Charge transfer with eight strictly correlated electrons on 9 sites of a triangular lattice

A finite lattice model has eight electrons, at most two per site. Along two unit vectors at 60°, the sites are A (2,0), B (3,0), C (4,0), D (1,1), E (2,1), F (3,1), G (1,2), H (2,2), J (0,3):

   A B C
  D E F
   G H
  J

The Coulomb pair energy 100/r is rounded to w = 100, 58, 50, 38, 33, 28 at squared distances r² = 1, 3, 4, 7, 9, 13. A pair on one site has w = 300. For 0 ≤ x ≤ 1 the mean occupations are ρ = A 0.8, B 0.9, C 0.1 + x, D 0.9, E 2 − x, F 1, G 1.1, H 1.2 − x, J x. A plan is a mixture of configurations (lists of occupied sites) with these means, and V(x) is the least mean repulsion of any plan.

The pair energies are
    A   B   C   D   E   F   G   H   J
A 300 100  50 100 100  58  58  50  38
B     300 100  58 100 100  50  58  33
C         300  38  58 100  38  50  28
D             300 100  50 100  58  58
E                 300 100 100 100  50
F                     300  58 100  38
G                         300 100 100
H                             300  58
J                                 300

Lower bounds. For a potential u on the sites, let c be the least of repulsion minus summed u over the 2907 configurations. Averaging over a plan gives V(x) ≥ c + Σ u_i ρ_i(x), a line of slope u_C + u_J − u_E − u_H. Each u below is optimal at the stated x, and a configuration that attains c is in brackets.
1. At x = 0, u = (179, 229, 55, 199, 563, 271, 399, 429, 0) has c = 2598 − 2832 = −234 (ABDEEFGH) and Σuρ = 2884.6 − 937x, so V ≥ 2650.6 − 937x.
2. At x = 1, u = (130, 175, 246, 152, 434, 196, 352, 150, 0) has c = 1961 − 1685 = 276 (ABCDEFGJ) and Σuρ = 2054.1 − 338x, so V ≥ 2330.1 − 338x.
3. Lines 1 and 2 cross at x ≈ 0.54, where u = (193, 233, 59, 199, 525, 233, 373, 199, 0) has c = 2424 − 2306 = 118 (ABCDEEGH) and Σuρ = 2481.2 − 665x, so V ≥ 2599.2 − 665x.
4. Lines 1 and 3 cross at x ≈ 0.19, where u = (179, 229, 55, 199, 525, 237, 391, 391, 0) has c = 2282 − 2360 = −78 (ABCDEGHH) and Σuρ = 2720.2 − 861x, so V ≥ 2642.2 − 861x.
5. Lines 2 and 3 cross at x ≈ 0.82, where u = (151, 196, 59, 159, 455, 201, 359, 171, 0) has c = 2320 − 1939 = 381 (ABCDEFGG) and Σuρ = 2157.3 − 567x, so V ≥ 2538.3 − 567x.
6. Lines 1 and 4 cross at x ≈ 0.11, where u = (179, 229, 55, 199, 533, 241, 399, 399, 0) has c = 2598 − 2712 = −114 (ABDEEFGH) and Σuρ = 2758.6 − 877x, so V ≥ 2644.6 − 877x.
7. Lines 3 and 4 cross at x ≈ 0.22, where u = (179, 229, 55, 199, 525, 231, 391, 213, 0) has c = 2632 − 2526 = 106 (ABCEEFGG) and Σuρ = 2500.6 − 683x, so V ≥ 2606.6 − 683x.
8. Lines 3 and 5 cross at x ≈ 0.62, where u = (167, 204, 59, 167, 479, 217, 367, 179, 0) has c = 2320 − 2027 = 293 (ABCDEFGG) and Σuρ = 2266.9 − 599x, so V ≥ 2559.9 − 599x.
9. Lines 2 and 5 cross at x ≈ 0.91, where u = (151, 196, 253, 159, 455, 217, 359, 171, 0) has c = 2320 − 2149 = 171 (ABCDEFGG) and Σuρ = 2192.7 − 373x, so V ≥ 2363.7 − 373x.
10. Lines 3 and 7 cross at x ≈ 0.41, where u = (183, 233, 59, 199, 525, 233, 383, 209, 0) has c = 2424 − 2316 = 108 (ABCDEEGH) and Σuρ = 2496.2 − 675x, so V ≥ 2604.2 − 675x.
11. Lines 3 and 8 cross at x ≈ 0.60, where u = (193, 230, 59, 196, 522, 231, 370, 196, 0) has c = 2132 − 1997 = 135 (ABCDEFGH) and Σuρ = 2460.9 − 659x, so V ≥ 2595.9 − 659x.
12. Lines 5 and 8 cross at x ≈ 0.68, where u = (159, 196, 59, 159, 463, 209, 359, 171, 0) has c = 2320 − 1963 = 357 (ABCDEFGG) and Σuρ = 2187.7 − 575x, so V ≥ 2544.7 − 575x.
13. Lines 2 and 9 cross at x = 0.96, where u = (144, 189, 253, 159, 448, 210, 359, 164, 0) has c = 2320 − 2121 = 199 (ABCDEFGG) and Σuρ = 2151.4 − 359x, so V ≥ 2350.4 − 359x.

Upper bounds. At both ends, and wherever the highest line changes, a plan attains it:
x = 0: 0.6 ABDEEFGH + 0.2 BDEEFGHH + 0.1 ABEEFGGH + 0.1 ACDEEFGH costs 0.6·2598 + 0.2·2848 + 0.1·2798 + 0.1·2424 = 2650.6.
Lines 1 and 6, x = 6/60 = 0.1: 0.5 ABDEEFGH + 0.1 ABDEFGHH + 0.1 ABEEFGGH + 0.1 ACDEEFGH + 0.1 BCDEEFGH + 0.1 BDEEFGHJ costs 0.5·2598 + 0.1·2464 + 0.1·2798 + 0.1·2424 + 0.1·2474 + 0.1·2419 = 2556.9.
Lines 6 and 4, x = 2.4/16 = 0.15: 0.45 ABDEEFGH + 0.15 BCDEEFGH + 0.1 ABDEFGGH + 0.1 ABEEFGHJ + 0.1 ACDEEFGH + 0.05 ABDEFGHH + 0.05 BDEEFGHJ costs 0.45·2598 + 0.15·2474 + 0.1·2464 + 0.1·2399 + 0.1·2424 + 0.05·2464 + 0.05·2419 = 2513.05.
Lines 4 and 7, x = 35.6/178 = 0.2: 0.4 ABDEEFGH + 0.2 BCDEEFGH + 0.1 ABDEFGGH + 0.1 ABDEFGHJ + 0.1 ABEEFGHJ + 0.1 ACDEEFGH costs 0.4·2598 + 0.2·2474 + 0.1·2464 + 0.1·2073 + 0.1·2399 + 0.1·2424 = 2470.
Lines 7 and 10, x = 2.4/8 = 0.3: 0.3 ABDEEFGH + 0.3 ABDEFGHJ + 0.2 BCDEEFGH + 0.1 ABCEEFGG + 0.1 ACDEEFGH costs 0.3·2598 + 0.3·2073 + 0.2·2474 + 0.1·2632 + 0.1·2424 = 2401.7.
Lines 10 and 3, x = 5/10 = 0.5: 0.3 ABDEFGHJ + 0.2 ABCDEFGH + 0.2 BCDEEFGJ + 0.1 ABCEEFGG + 0.1 ABDEEFGH + 0.1 ACDEEFGH costs 0.3·2073 + 0.2·2132 + 0.2·2265 + 0.1·2632 + 0.1·2598 + 0.1·2424 = 2266.7.
Lines 3 and 11, x = 3.3/6 = 0.55: 0.3 ABDEFGHJ + 0.25 ABCDEFGH + 0.2 BCDEEFGJ + 0.1 ABCEEFGG + 0.1 ACDEEFGH + 0.05 ABDEEFGJ costs 0.3·2073 + 0.25·2132 + 0.2·2265 + 0.1·2632 + 0.1·2424 + 0.05·2399 = 2233.45.
Lines 11 and 8, x = 36/60 = 0.6: 0.3 ABCDEFGH + 0.3 ABDEFGHJ + 0.2 BCDEEFGJ + 0.1 ABCEEFGG + 0.1 ACDEEFGJ costs 0.3·2132 + 0.3·2073 + 0.2·2265 + 0.1·2632 + 0.1·2228 = 2200.5.
Lines 8 and 12, x = 15.2/24 = 19/30: 4/15 ABCDEFGH + 4/15 ABDEFGHJ + 0.2 BCDEEFGJ + 0.1 ACDEEFGJ + 1/15 ABCDEFGG + 1/15 ABCEEFGJ + 1/30 ABCEFGGH costs (4/15)·2132 + (4/15)·2073 + 0.2·2265 + 0.1·2228 + (1/15)·2320 + (1/15)·2265 + (1/30)·2332 = 32708/15.
Lines 12 and 5, x = 6.4/8 = 0.8: 0.3 ABCDEFGJ + 0.2 ABCDEFGH + 0.2 BCDEEFGJ + 0.1 ABCEFGGJ + 0.1 ABDEFGHJ + 0.1 ACDEFGHJ costs 0.3·1961 + 0.2·2132 + 0.2·2265 + 0.1·2161 + 0.1·2073 + 0.1·1936 = 2084.7.
Lines 5 and 9, x = 174.6/194 = 0.9: 0.5 ABCDEFGJ + 0.1 ABCDEFGH + 0.1 ABCEFGGJ + 0.1 ACDEFGHJ + 0.1 BCDEEFGJ + 0.1 BCDEFGHJ costs 0.5·1961 + 0.1·2132 + 0.1·2161 + 0.1·1936 + 0.1·2265 + 0.1·1981 = 2028.
Lines 9 and 13, x = 13.3/14 = 0.95: 0.6 ABCDEFGJ + 0.2 BCDEFGHJ + 0.05 ABCDEFGG + 0.05 ABCEFGGJ + 0.05 ACCEEFGJ + 0.05 ACDEFGHJ costs 0.6·1961 + 0.2·1981 + 0.05·2320 + 0.05·2161 + 0.05·2314 + 0.05·1936 = 2009.35.
Lines 13 and 2, x = 20.3/21 = 29/30: 19/30 ABCDEFGJ + 0.2 BCDEFGHJ + 1/15 ABCEFGGJ + 1/30 ACCDEFGG + 1/30 ACCEEFGJ + 1/30 ACDEFGHJ costs (19/30)·1961 + 0.2·1981 + (1/15)·2161 + (1/30)·2384 + (1/30)·2314 + (1/30)·1936 = 60101/30.
x = 1: 0.6 ABCDEFGJ + 0.2 BCDEFGHJ + 0.1 ABCEFGGJ + 0.1 ACCDEFGJ costs 0.6·1961 + 0.2·1981 + 0.1·2161 + 0.1·2032 = 1992.1.
Mixing neighbouring plans attains it in between, so V is exact throughout. Its greatest sag below its end-to-end chord is 55, and relative to that the largest gap was 171% with 2 lines, 36% with 3 or 4, 6.3% with 5 or 6, 3.2% with 7 or 8, 1.8% with 9 to 11 and 0.25% with 12.

At a kink two potentials are optimal, so their difference stops a combination of counts n from fluctuating:
x | slope | in every optimal plan
0.1 | −937 → −877 | n(EFH) = 4
0.15 | −877 → −861 | 2n(EGH) + n(F) = 9
0.2 | −861 → −683 | 89n(H) + 3n(F) = 92
0.3 | −683 → −675 | 2n(ABC) + n(F) − 2n(H) − 4n(G) = −1, and also n(GH) = 2
0.5 | −675 → −665 | n(A) − n(GH) = −1
0.55 | −665 → −659 | 3n(ACJ) + n(F) = 7
0.6 | −659 → −599 | 26n(CJ) + 23n(G) + 12n(F) + 9n(H) − 3n(D) − 17n(E) = 50, and also n(EFH) = 3
19/30 | −599 → −575 | n(CJ) − n(E) = 0
0.8 | −575 → −567 | n(AEF) = 3
0.9 | −567 → −373 | 97n(C) + 8n(F) = 105
0.95 | −373 → −359 | n(CDGJ) = 4
29/30 | −359 → −338 | 2n(J) + n(CDG) = 5
For any bias b between −567 and −373, V(x) − bx is least at x = 0.9.